Rabi model: which of two sectors lies lower

A doublet (σz = ±1, σ₊ = σ₋† = |↑⟩⟨↓|) couples to an untruncated oscillator a. In units of a's quantum,
H = a†a + 2.5σz + 0.2(a + a†)(σ₊ + σ₋).
E₁ is the lowest energy among the states that H connects to |0,↓⟩ (no quanta), and E₂ the same for |0,↑⟩. Enclose E₂ − E₁.

Bounds are rounded outwards (lower ones down, upper ones up), and pivots are rounded down. Gaps come from the printed numbers.

First sector. aσ₊ annihilates |0,↓⟩, and a†σ₊ and a†σ₋ alternately generate |0,↓⟩, |1,↑⟩, |2,↓⟩, |3,↑⟩, |4,↓⟩, …. In this chain d(n) = ⟨n|H|n⟩ and β(n) = ⟨n−1|H|n⟩², counting sites from 0.
|2j,↓⟩: d(2j) = 2j − 2.5, β(2j) = 0.04(2j).
|2j+1,↑⟩: d(2j+1) = (2j+1) + 2.5 = 2j + 3.5, β(2j+1) = 0.04(2j+1).
Thus d = −2.5, 3.5, −0.5, 5.5, 1.5, 7.5, 3.5, 9.5, … and β = 0, 0.04, 0.08, 0.12, 0.16, 0.2, 0.24, 0.28, ….

Second sector. aσ₋ annihilates |0,↑⟩, and a†σ₋ and a†σ₊ alternately generate |0,↑⟩, |1,↓⟩, |2,↑⟩, |3,↓⟩, |4,↑⟩, ….
|2j,↑⟩: d(2j) = 2j + 2.5, β(2j) = 0.04(2j).
|2j+1,↓⟩: d(2j+1) = (2j+1) − 2.5 = 2j − 1.5, β(2j+1) = 0.04(2j+1).
Thus d = 2.5, −1.5, 4.5, 0.5, 6.5, 2.5, 8.5, 4.5, … and β = 0, 0.04, 0.08, 0.12, 0.16, 0.2, 0.24, 0.28, ….

In the first sector, ψ = (50, −2) has Σψ² = 2504 and Σdψ² = −6250 + 14 = −6236, and the links subtract 2(100√0.04) ≥ 40, so ⟨H⟩ ≤ (−6236 − 40)/2504 ≤ −2.506. For any weight q > 0, a link can lower the energy by at most qψ(n)² + (β/q)ψ(n−1)², by a completed square. So H ≥ diag R, with R(n) = d(n) − q(n) − β(n+1)/q(n+1) and q(0) = 0. In the second sector, q(2j) = 0.64(2j) and q(2j+1) = 0.64(2j+1) give
R(2j) = 2j + 2.5 − 0.64(2j) − 0.0625 = 0.72j + 2.4375,
R(2j+1) = 2j − 1.5 − 0.64(2j+1) − 0.0625 = 0.72j − 2.2025.
Beyond site 3, R(n) ≥ R(5) = −0.7625 ≥ x = −1.524, so there the pivots of H − x, eliminated inwards by p(n) = d(n) − x − β(n+1)/p(n+1), are at least q(n). From q(4) = 2.56, rounding down:
p(3): 2.024 − 0.16/2.56 → 1.961
p(2): 6.024 − 0.12/1.961 → 5.962
p(1): 0.024 − 0.08/5.962 → 0.01
p(0): 4.024 − 0.04/0.01 → 0.024
All are positive, so E₂ ≥ −1.524 > −2.506 ≥ E₁.

Conversely, for E₂, ψ = (1, −20, 1) has Σψ² = 402 and Σdψ² = 2.5 − 600 + 4.5 = −593, and the links subtract 2(20√0.04 + 20√0.08) ≥ 19.31, so ⟨H⟩ ≤ (−593 − 19.31)/402 ≤ −1.523. For E₁, q(2j) = 0.8(2j) and q(2j+1) = 0.8(2j+1) give
R(2j) = 2j − 2.5 − 0.8(2j) − 0.05 = 0.4j − 2.55,
R(2j+1) = 2j + 3.5 − 0.8(2j+1) − 0.05 = 0.4j + 2.65.
Beyond site 3, R(n) ≥ R(4) = −1.75 ≥ x = −2.508, and from q(4) = 3.2:
p(3): 8.008 − 0.16/3.2 → 7.958
p(2): 2.008 − 0.12/7.958 → 1.992
p(1): 6.008 − 0.08/1.992 → 5.967
p(0): 0.008 − 0.04/5.967 → 0.001
Hence 0.982 ≤ E₂ − E₁ ≤ −1.523 + 2.508 = 0.985.

With more digits, and the two gaps' sum relative to the splitting of about 0.983:
last site kept | E₁ | E₂ | both gaps/splitting | decided | time
1 | [−2.506716, −2.506659] | [−1.573, −1.509] | 0.065 | yes | 7 ms
2 | [−2.5067049, −2.5067037] | [−1.52337, −1.52322] | 1.5e-4 | yes | 8 ms
3 | [−2.5067040577, −2.5067040555] | [−1.5233599, −1.5233556] | 4.4e-6 | yes | 8 ms
So 0.9833441 ≤ E₂ − E₁ ≤ 0.9833485 from the last row, against 1 without the coupling. The last row's upper states have ⟨a†a⟩ ≈ 0.00117 and ⟨σz⟩ ≈ −0.998, against ⟨a†a⟩ ≈ 1.00 and ⟨σz⟩ ≈ −0.991 (uncertified).

With the couplings scaled by λ:
λ | E₂ − E₁
0.25 | [0.998, 0.999]
0.5 | [0.995, 0.996]
0.75 | [0.990, 0.991]
1 | [0.983, 0.984]
1.25 | [0.973, 0.974]
1.5 | [0.962, 0.963]
2 | [0.933, 0.934]